Onsager's bound for 42 ions in a round harmonic trap

42 classical point ions move in three dimensions: 15 of kind A (charge q = 1, stiffness s = 1), 12 of kind B (charge q = 3, stiffness s = 3) and 15 of kind C (charge q = 2, stiffness s = 4). A pair at distance r has the energy qq′/r, and the trap gives each particle qsρ²/2, where ρ is its distance from the centre. Enclose the lowest energy E₀.

Bounds are rounded outwards (lower ones down, upper ones up). Percentage gaps come from the printed bounds.

Onsager's idea is to smear each charge over a ball of radius a. By Newton's theorem that can only lower the repulsions, and it adds the self-energy 3q²/(5a). The result is a charged fluid, whose energy is convex in its density, so it can't lie below the fluid's equilibrium.

The fluid. A layer that encloses the charge y balances at ρ³ = y/s, and adds (3/2)(sy²)^(1/3) per unit charge, whose integral is 0.9(sy⁵)^(1/3). Stiffer kinds lie inside, with empty gaps between them.
kind | y | ρ | energy
C | 0 to 30 | 0 to 1.957 | 413.81
B | 30 to 66 | 2.154 to 2.802 | 1023.16
A | 66 to 81 | 4.041 to 4.327 | 394.64
The total is 1831.61.

Smearing also raises a particle's trap energy by (3/10)qsa². The two costs are least at a³ = q/s, when the ball has the fluid's density, and then total 0.9q²/a. The table uses the unrounded a.
kind | a | cost each | cost in all
A | 1 | 0.9 | 13.50
B | 1 | 8.1 | 97.20
C | 0.7937 | 4.53572 | 68.04
Subtracting 178.74 gives E₀ ≥ 1652.8.

The best of 300 numerical descents gives 1652.8 ≤ E₀ ≤ 1673.3. Its particles lie at these ρ:
kind | fluid | crystal | 2a | median distance to the nearest particle of any kind
A | 4.04–4.33 | 15 at 4.09–4.13 | 2.00 | 2.51
B | 2.15–2.80 | 12 at 2.35–2.36 | 2.00 | 1.47
C | 0.00–1.96 | 1 at 0.10, 8 at 1.31–1.41, 6 at 1.72–1.75 | 1.59 | 1.38

Overlapping balls account for 1.5% of the gap (uncertified, from unrounded values): 48 BC pairs within 1.79, the closest at 1.46 (1.3%) and 40 CC pairs within 1.59, the closest at 1.32 (0.2%). The rest is the smeared crystal's energy above the fluid's. Relative to the correlation energy, 158.3, by which the crystal undercuts the 1831.61 of the fluid, the gap is 13%. Other shapes, each at its best size, do no better:
smearing | lower bound | gap
hollow spheres | 1643.9 | 19%
Gaussian clouds | 1646.8 | 17%
balls of one radius, 0.91 | 1650.5 | 14%

By the virial theorem the trap holds a third of E₀, so in any ground state its energy is between 550.9 and 557.8.